A four-state model of the π population of C5 in isoxazole, bounded by hand

Isoxazole, C₃H₃NO, is the planar ring O–N–CH–CH–CH, numbered 1 to 5 in that order. The ring atoms lie on a circle in the yz plane, with z pointing from its centre to O1 and numbers increasing from +z towards +y, and outside bonds are radial. It has O1–N2 = 1.38, N2–C3 = 1.31, C3–C4 = 1.43, C4–C5 = 1.37, C5–O1 = 1.33 and C–H = 1.09 Å. Take the Coulomb Hamiltonian Ĥ of 6 π electrons (30 more are frozen) in 5 orbitals: π₁² π₂² π₃² of Hartree–Fock (RHF) in cc-pVDZ, and the 2 virtual π combinations closest to the STO-3G space. A is the π population of C5, the number of electrons in its atomic orbital. Atomic orbitals are the valence STO-3G functions, projected on the active orbitals and Löwdin-orthogonalized.

Keep only the RHF determinant Φ and the normalized parts π₃² → π₄² of ĤΦ, π₃ → π₄ of AΦ and π₂² → π₄² of ĤΦ. In that order, rounding defines a finite model. With rows separated by semicolons, the energy above Φ's, in 0.01 Eh, is
H = [0, 8, 0, 8; 8, 66, 0, 5; 0, 0, 38, 3; 8, 5, 3, 78],
and A = 0.9576 + 0.01B, with
B = [0, 0, 46, 0; 0, −1, 46, 0; 46, 46, −1, 0; 0, 0, 0, 64].
Enclose ⟨B⟩ in the lowest eigenvector ψ of H, whose eigenvalue is E₀. Bounds are rounded outwards.

The bounds on s² and 2sΔ, and the second proof's energy U, are rounded up before they are used. Widths and the percentage come from the printed numbers.

Without its first row and column, H has Gershgorin discs that start at 66 − 5 = 61, 38 − 3 = 35 and 78 − 5 − 3 = 70. By interlacing, its second eigenvalue is at least β = 35. The discs of B give −93 ≤ B ≤ 91. A trial vector with mean energy U and variance σ² is within an angle of ψ whose sine s obeys s² ≤ σ²/(σ² + (β − U)²). If B has mean b and variance Δ² in it, splitting ψ along and across it gives b − 2sΔ − s²(b + 93) ≤ ⟨B⟩ ≤ b + 2sΔ + s²(91 − b).

Φ itself has U = b = 0, σ² = 8² + 8² = 128 and Δ² = 46² = 2116. So s² ≤ 128/(128 + 35²) ≈ 0.0947, 2sΔ ≤ 28.4, and ⟨B⟩ lies in [−38, 38].

First-order perturbation theory gives (1, −8/66, 0/38, −8/78), and 20 times that rounds to v = (20, −2, 0, −2). Then v·v = 408, Hv = (−32, 18, −6, −6) and Bv = (0, 2, 828, −128), so U = −664/408 ≈ −1.627451, σ² = 1420/408 − U² ≈ 0.83180, b = 252/408 ≈ 0.618 and Δ² = 701972/408 − b² ≈ 1720. So s² ≤ 0.83180/(0.83180 + 36.627²) ≈ 0.000620, 2sΔ ≤ 2.07, and ⟨B⟩ lies in [−1.6, 2.8].

Correcting each entry but the first by its residual over H_ii − U gives (20, −2 − 14.7/67.6, 6/39.6, −2 + 9.3/79.6), and 5 times that rounds to v = (100, −11, 1, −9). Then v·v = 10203, Hv = (−160, 29, 11, 46) and Bv = (46, 57, 4093, −576), so U = −16722/10203 ≈ −1.638930, σ² = 28678/10203 − U² ≈ 0.12465, b = 13250/10203 ≈ 1.299 and Δ² = 17089790/10203 − b² ≈ 1673. So s² ≤ 0.12465/(0.12465 + 36.639²) ≈ 9.29×10⁻⁵, 2sΔ ≤ 0.789, and ⟨B⟩ lies in [0.5, 2.1].

A second proof needs no gap. If H + λB − L is positive, its mean in ψ gives λ⟨B⟩ ≥ L − E₀ ≥ L − U, with U = −1.6389 from the last v. Each L is just under the lowest eigenvalue of H + λB, found numerically, at the best of 12 round λ of each sign. For λ = 0.005 and L = −1.6362 that matrix is [1.6362, 8, 0.23, 8; 8, 67.6312, 0.23, 5; 0.23, 0.23, 39.6312, 3; 8, 5, 3, 79.9562]. Eliminating from the last row up, exactly but shown rounded, leaves [0.83576, 7.49973, −0.07016; 7.49973, 67.31853, 0.0424; −0.07016, 0.0424, 39.51864], then [0.83564, 7.4998; 7.4998, 67.31848], and finally 0.83564 − 7.4998²/67.31848 ≈ 0.0001. All pivots are positive, so ⟨B⟩ ≥ (−1.6362 + 1.6389)/0.005 = 0.54.

For λ = −0.005 and L = −1.6472 that matrix is [1.6472, 8, −0.23, 8; 8, 67.6522, −0.23, 5; −0.23, −0.23, 39.6522, 3; 8, 5, 3, 79.3272]. Eliminating from the last row up, exactly but shown rounded, leaves [0.84041, 7.49576, −0.53254; 7.49576, 67.33705, −0.41909; −0.53254, −0.41909, 39.53875], then [0.83324, 7.49011; 7.49011, 67.33261], and finally 0.83324 − 7.49011²/67.33261 ≈ 4×10⁻⁵. All pivots are positive, so ⟨B⟩ ≤ (−1.6472 + 1.6389)/(−0.005) = 1.66.

The second proof's interval is 1.4 times narrower than the first proof's best. Together they put ⟨B⟩ in [0.54, 1.66], and this model's ⟨A⟩ in [0.963, 0.9742]. Diagonalization (uncertified) gives E₀ = −1.6406, a second eigenvalue of 37.8 against β = 35, and ⟨B⟩ = 1.106, of whose size the width is 101%. With all ¹A′ states of these orbitals, ⟨A⟩ would be 0.994; the bounds cover neither the truncation nor the rounding.